Ground-state bootstrap of two planar rotors with gear-like coupling

The angles φⱼ have period 2π, and nⱼ = −i ∂/∂φⱼ has no cut-off. H = 0.5n₁² + n₂² + V, with
  V = −4 cos φ₁ − 4 cos φ₂ − 3 cos(2φ₁ + φ₂).
Bound the ground energy E₀ on both sides.

Bounds, including derived ones, are rounded outwards (lower ones down, upper ones up). Gaps and growth factors come from the printed numbers.

The ground state is invariant under (φ₁, φ₂) → (−φ₁, −φ₂). For an angle θ, write i[H, θ] = 2κm with [θ, m] = i, and V′ = i[m, V]. The stationarity of m sin tθ is the recursion 2κt⟨m cos tθ m⟩ = ⟨V′ sin tθ⟩ − ½κt³⟨cos tθ⟩. For instance, at t = 1:
  θ = 2φ₁ + φ₂: κ = 3, m = (n₁ + n₂)/3, V′ = (4 sin φ₁ + 4 sin φ₂ + 9 sin(2φ₁ + φ₂))/3
    ⟨m cos θ m⟩ = (9 + 4⟨cos 2φ₁⟩ + 4⟨cos(φ₁ + φ₂)⟩ − 9⟨cos(2φ₁ + φ₂)⟩ − 4⟨cos(3φ₁ + φ₂)⟩ − 4⟨cos(2φ₁ + 2φ₂)⟩ − 9⟨cos(4φ₁ + 2φ₂)⟩)/36
  θ = φ₁: κ = 0.5, m = n₁, V′ = 4 sin φ₁ + 6 sin(2φ₁ + φ₂)
    ⟨m cos θ m⟩ = 2 − 0.25⟨cos φ₁⟩ − 2⟨cos 2φ₁⟩ + 3⟨cos(φ₁ + φ₂)⟩ − 3⟨cos(3φ₁ + φ₂)⟩
  θ = φ₂: κ = 1, m = n₂, V′ = 4 sin φ₂ + 3 sin(2φ₁ + φ₂)
    ⟨m cos θ m⟩ = 1 − 0.25⟨cos φ₂⟩ + 0.75⟨cos 2φ₁⟩ − ⟨cos 2φ₂⟩ − 0.75⟨cos(2φ₁ + 2φ₂)⟩

For a real periodic F, H is the local energy ε = (H exp F)/exp F plus a positive form in the operators ∂ⱼ − ∂ⱼF. Take
  F = 2 cos φ₁ + 1.3 cos φ₂ + 0.4 cos(2φ₁ + φ₂)
  ∂₁F = −2 sin φ₁ − 0.8 sin(2φ₁ + φ₂)
  ∂₂F = −1.3 sin φ₂ − 0.4 sin(2φ₁ + φ₂)
  ε = −2.085 − 3 cos φ₁ − 2.7 cos φ₂ + 0.48 cos 2φ₁ − 0.8 cos(φ₁ + φ₂) + 0.845 cos 2φ₂ − 1.8 cos(2φ₁ + φ₂) + 0.8 cos(3φ₁ + φ₂) + 0.52 cos(2φ₁ + 2φ₂) + 0.24 cos(4φ₁ + 2φ₂)
A sum of squares proves ε ≥ −7.88, so E₀ ≥ −7.88. With more harmonics,
  F = 2.5 cos φ₁ + 1.4 cos φ₂ + 0.25 cos(φ₁ + φ₂) − 0.07 cos 2φ₂ + 0.34 cos(2φ₁ + φ₂) − 0.06 cos(3φ₁ + φ₂)
  ε = −2.782475 − 3.1884 cos φ₁ − 2.7165 cos φ₂ + 1.124 cos 2φ₁ − 0.475 cos(φ₁ + φ₂) + 0.035 cos(φ₁ − φ₂) + 0.7 cos 2φ₂ + 0.084 cos 3φ₁ − 1.4425 cos(2φ₁ + φ₂) + 0.0476 cos(2φ₁ − φ₂) + 0.35 cos(φ₁ + 2φ₂) − 0.196 cos 3φ₂ + 0.52 cos(3φ₁ + φ₂) − 0.0084 cos(3φ₁ − φ₂) + 0.522875 cos(2φ₁ + 2φ₂) − 0.035 cos(φ₁ + 3φ₂) + 0.0098 cos 4φ₂ − 0.225 cos(4φ₁ + φ₂) + 0.086 cos(3φ₁ + 2φ₂) − 0.0476 cos(2φ₁ + 3φ₂) + 0.1359 cos(4φ₁ + 2φ₂) + 0.0084 cos(3φ₁ + 3φ₂) − 0.0816 cos(5φ₁ + 2φ₂) + 0.0099 cos(6φ₁ + 2φ₂)
Now ε ≥ −7.69, so E₀ ≥ −7.69.

At level L, an operator O combines products of up to L of V's exponentials, and of up to L − 1 with one nⱼ. Every state has ⟨O†O⟩ ≥ 0, and the ground state is stationary and has ⟨O†[H, O]⟩ ≥ 0 too. The least and greatest ⟨H⟩ that they allow bound E₀, by exactly checked semidefinite duals. The gap is from the lower bound to the best trial energy, relative to the zero-point energy, E₀ − min V ≈ 3.48.

L | operators | lower, from ⟨O†O⟩ alone | lower | upper | gap | seconds
1 | 9 | −7.72 | −7.70 | none | 0.051 | 0.07
2 | 35 | −7.5263 | −7.52186 | −2.64 | 2.7×10⁻⁴ | 0.4
3 | 85 | −7.52149 | −7.520950 | −7.11 | 4.6×10⁻⁶ | 8

Trial states give E₀ ≤ −7.40 (a product state) and E₀ ≤ −7.520934 (all |nⱼ| ≤ 15). With constraints left out at level 2:

restriction | lower | distance from the best trial energy grows by
only multiples of one term's angle | −7.5228 | ×2.0
⟨O†[H, O]⟩ ≥ 0 only at level 1, stationarity kept | −7.5260 | ×5.5
no product of two exponentials | −7.5296 | ×9.4
no new operator uses 2φ₁ + φ₂ | −7.5226 | ×1.8
no new operator uses φ₂ | −7.532 | ×12

The constraints bound other means too. The last two columns are uncertified.

mean of | certified at level 2, with ⟨H⟩ ≤ the trial energy | an optimum of ⟨O†O⟩ ≥ 0 at level 1 | product state
cos(2φ₁ + φ₂) | [0.69481, 0.69536] | 0.71 | 0.64
cos φ₁ | [0.92138, 0.92183] | 0.92 | 0.93
cos φ₂ | [0.84272, 0.84349] | 0.84 | 0.86
n₁² | [1.6624, 1.6653] | 1.52 | 1.68
n₁n₂ | [0.3148, 0.3164] | 0.26 | 0 within 10⁻⁴
n₂² | [0.7897, 0.7938] | 0.68 | 0.82

O = −sin φ₁ + 0.6 sin φ₂ + 0.1 sin(2φ₁ + φ₂) has zero mean, ⟨O[H, O]⟩ ≤ 0.661 and ⟨O²⟩ ≥ 0.272, so E₁ − E₀ ≤ 2.431 (diagonalization gives 2.348). The harmonic approximation min V + ½Σω, with min V ≈ −11 and ω ≈ 2.54, 4.85, gives −7.305, which is provably too high.